Four-photon Rabi model with a Kerr term: can a converged truncation be trusted?

A doublet (σz = ±1, σ₊ = σ₋† = |↑⟩⟨↓|) couples to an untruncated oscillator a. In units of a's quantum,
H = a†a + 1.5σz + 0.0036a†²a² + 0.002(a⁴ + a†⁴)(σ₊ + σ₋).
Among the states that H connects to |0,↓⟩ (no quanta), the lowest level seems to settle when a few are kept. Is that plateau the sector's ground energy?

Bounds are rounded outwards (lower ones down, upper ones up).

a⁴σ₊ annihilates |0,↓⟩, and a†⁴σ₊ and a†⁴σ₋ alternately generate |0,↓⟩, |4,↑⟩, |8,↓⟩, |12,↑⟩, |16,↓⟩, …. In this chain d(n) = ⟨n|H|n⟩ and β(n) = ⟨n−1|H|n⟩², counting sites from 0.
|8j,↓⟩: d(2j) = 8j − 1.5 + 0.0036(8j)(8j−1) = 0.2304j² + 7.9712j − 1.5, β(2j) = 0.000004(8j)(8j−1)(8j−2)(8j−3).
|8j+4,↑⟩: d(2j+1) = (8j+4) + 1.5 + 0.0036(8j+4)(8j+3) = 0.2304j² + 8.2016j + 5.5432, β(2j+1) = 0.000004(8j+4)(8j+3)(8j+2)(8j+1).
Thus d = −1.5, 5.5432, 6.7016, 13.9752, 15.364, 22.868, 24.4872, 32.2216, … and β = 0, 0.000096, 0.00672, 0.04752, 0.17472, 0.46512, 1.020096, 1.9656, ….

Cut after sites 1, 2, 3, 4, 6 and 8, the chain gives the upper bounds −1.50001363, −1.50001363, −1.50001363, −1.50001363, −1.50001363 and −1.50001363.

Further along, a flat wave of alternating sign has about this energy:
n | (d(n) + d(n+1))/2 | β(n+1) | β(n+2) | mean d minus both √β
2 | 10.3384 | 0.04752 | 0.17472 | 9.70
10 | 48.2136 | 13.032096 | 18.67968 | 40.3
40 | 255.9096 | 2788.896096 | 3073.81536 | 148
200 | 3114.6616 | 1658969.760096 | 1692293.97792 | 526
1000 | 61645.2216 | 1026562240.800096 | 1030672081.06272 | −2499
4000 | 937774.8216 | 262307875843.200096 | 262570241092.23072 | −86801

Far out, d grows as 0.2304j² and √β as 0.128j². Put the amplitudes 1, −1, … on the 20 sites from n = 2j, which have 19 links between them. The energy is (Σd − 2Σ√β)/20:
j | Σd | Σ√β ≥ | energy ≤
100 | 67299.536 | 26735.31 | 691.5
500 | 1254499.536 | 619778.51 | 747.2
1000 | 4812099.536 | 2455482.51 | −4943.2
2000 | 18839299.536 | 9774890.51 | −35524.0
10000 | 462832899.536 | 243434154.51 | −1201770.4
Its leading term is (0.2304 − 38·0.128/20)j² ≈ −0.0128j², which tends to −∞. So H has no lower bound in this sector, and −1.50001363 is not a ground-state energy.

Longer cuts give −1.50001363 after site 420, −197.19 after site 700 and −6470 after site 1400.